XY triangular-lattice fragment of seven spins with a mode that reaches three spins

With Pauli matrices X, Y, Z, and no cut-off on the quanta, whose energy is the unit,
H = h + a†a + gV(a + a†), g = 0.5,
h = 0.25(X₁ + X₂ + X₃ + X₄ + X₅ + X₆ + X₇) − 0.5(X₁X₂ + Y₁Y₂ + X₂X₃ + Y₂Y₃ + X₂X₄ + Y₂Y₄ + X₃X₄ + Y₃Y₄ + X₄X₅ + Y₄Y₅ + X₅X₆ + Y₅Y₆ + X₅X₇ + Y₅Y₇ + X₆X₇ + Y₆Y₇),
V = Z₁ + Z₃ + Z₆.
Enclose the lowest energy E.

Bounds are rounded outwards (lower ones down, upper ones up). Gaps come from the printed numbers.

h has the lowest level −6.385. With |A|² = A†A, dropping |a + gV|² leaves h − 0.25V² ≥ −7.292, where
V² = 3 + 2(Z₁Z₃ + Z₁Z₆ + Z₃Z₆).
The bound ignores the commutators
C = [h, V] = −0.5i(Y₁ + Y₃ + Y₆) − i(X₁Y₂ − Y₁X₂ − X₂Y₃ + Y₂X₃ + X₃Y₄ − Y₃X₄ − X₅Y₆ + Y₅X₆ + X₆Y₇ − Y₆X₇),
D = [V, C] = −X₁ − X₃ − X₆ + 2(X₁X₂ + Y₁Y₂ + X₂X₃ + Y₂Y₃ + X₃X₄ + Y₃Y₄ + X₅X₆ + Y₅Y₆ + X₆X₇ + Y₆Y₇),
C†C = 10.75 − 2X₂ − X₄ − X₅ − X₇ − 2(Z₁Z₂ − X₁X₃ + Z₂Z₃ − X₂X₄ − Y₂Y₄ + Z₃Z₄ + Z₅Z₆ − X₅X₇ − Y₅Y₇ + Z₆Z₇) + 2.5Y₁Y₃ + 0.5(Y₁Y₆ + Y₃Y₆) + X₁Y₂Y₃ + Y₁Y₂X₃ + X₁Y₂Y₆ − Y₁X₂Y₆ + Y₁X₃Y₄ − Y₁Y₃X₄ − Y₁X₅Y₆ + Y₁Y₅X₆ + Y₁X₆Y₇ − Y₁Y₆X₇ − X₂Y₃Y₆ + Y₂X₃Y₆ + X₃Y₄Y₆ − Y₃X₄Y₆ − Y₃X₅Y₆ + Y₃Y₅X₆ + Y₃X₆Y₇ − Y₃Y₆X₇ − 2Y₁X₂Y₃ + 2(X₁Y₂X₃Y₄ − X₁Y₂Y₃X₄ − Y₁X₂X₃Y₄ + Y₁X₂Y₃X₄ − X₁Y₂X₅Y₆ + X₁Y₂Y₅X₆ + Y₁X₂X₅Y₆ − Y₁X₂Y₅X₆ + X₁Y₂X₆Y₇ − X₁Y₂Y₆X₇ − Y₁X₂X₆Y₇ + Y₁X₂Y₆X₇ + X₂Y₃X₅Y₆ − X₂Y₃Y₅X₆ − Y₂X₃X₅Y₆ + Y₂X₃Y₅X₆ − X₂Y₃X₆Y₇ + X₂Y₃Y₆X₇ + Y₂X₃X₆Y₇ − Y₂X₃Y₆X₇ − X₃Y₄X₅Y₆ + X₃Y₄Y₅X₆ + Y₃X₄X₅Y₆ − Y₃X₄Y₅X₆ + X₃Y₄X₆Y₇ − X₃Y₄Y₆X₇ − Y₃X₄X₆Y₇ + Y₃X₄Y₆X₇).

Eigenstates have ⟨[H, Va]⟩ = ⟨(C − V)a − gV²⟩ = 0. Adding cg times this and its adjoint turns the square into |a + g(1 − c)V − gcC|², and leaves h − g²[(1 + c²)V² − c(1 − c)D + c²C†C]. Its lowest level, a lower bound on E for any c, is at least −7.030 at c = 0.1, −6.970 at 0.15, −6.959 at 0.2, −6.998 at 0.25 and −7.089 at 0.3 (near the best of eleven values tried, 40 ms in all). For c = 0.2 the operator is
h − 0.26V² + 0.04D − 0.01C†C.

The adiabatic bound works with the coordinate q = (a + a†)/2 instead. The zero-point energy of an oscillator of frequency κ gives a†a ≥ (1 − κ²)q² − (1 − κ)/2, and what is left can be minimized at each q. The lowest level of h + qV is concave in q, so it lies above its chords, and its slope is at most 3 in size. At q = 0, ±0.25, …, ±1.75 it is at least −6.385, −6.474, −6.722, −7.095, −7.558, −8.086, −8.66, −9.269. With κ = 0.2 the worst piece is −5.446 − 2.112q + 0.96q² − 0.4, at q ≈ 1.100, so E ≥ −7.008. A finer and wider grid gives −7.001 at κ = 0.2, and a coherent state at q = 1 gives E ≤ −6.557.

Ritz gives −6.609 with 1 quantum, −6.695 with 2, −6.758 with 4 and −6.769480 with 8. From below, E ≥ x if every 128×128 pivot Fₙ = h + n − x − (n + 1)g²VFₙ₊₁⁻¹V is positive, where a completed square shows Fₙ ≥ n/2 for large n. With that and Ritz at 22 quanta, E is in [−6.7695313, −6.7695312] (0.3 s). Relative to the shift from h's level (≈ 0.385) the gaps are 136% (square), 49% (commutator) and 60% (adiabatic).

uncertified means | h | V² | D | C†C
lowest level at c = 0 | −6.16 | 4.53 | 14.31 | 17.88
at c = 0.2 | −6.06 | 4.85 | 13.68 | 18.36
Ritz state, with ⟨a†a⟩ ≈ 0.55 | −5.88 | 4.63 | 13.03 | 23.20

As g varies, with the lower bounds on the left:
g | square | commutator (c) | adiabatic (κ) | E | coherent state
0.125 | −6.431 | −6.409 (0.2) | −6.410 (0.95) | [−6.399, −6.398] | −6.384
0.25 | −6.575 | −6.488 (0.2) | −6.485 (0.8) | [−6.447, −6.446] | −6.384
0.375 | −6.844 | −6.645 (0.2) | −6.638 (0.55) | [−6.545, −6.544] | −6.384
0.5 | −7.292 | −6.959 (0.2) | −7.001 (0.2) | [−6.770, −6.769] | −6.557
0.75 | −9.103 | −8.777 (0.1) | −9.094 (0.05) | [−8.639, −8.638] | −8.606
1 | −12.502 | −12.327 (0.05) | −12.743 (0.05) | [−12.257, −12.256] | −12.242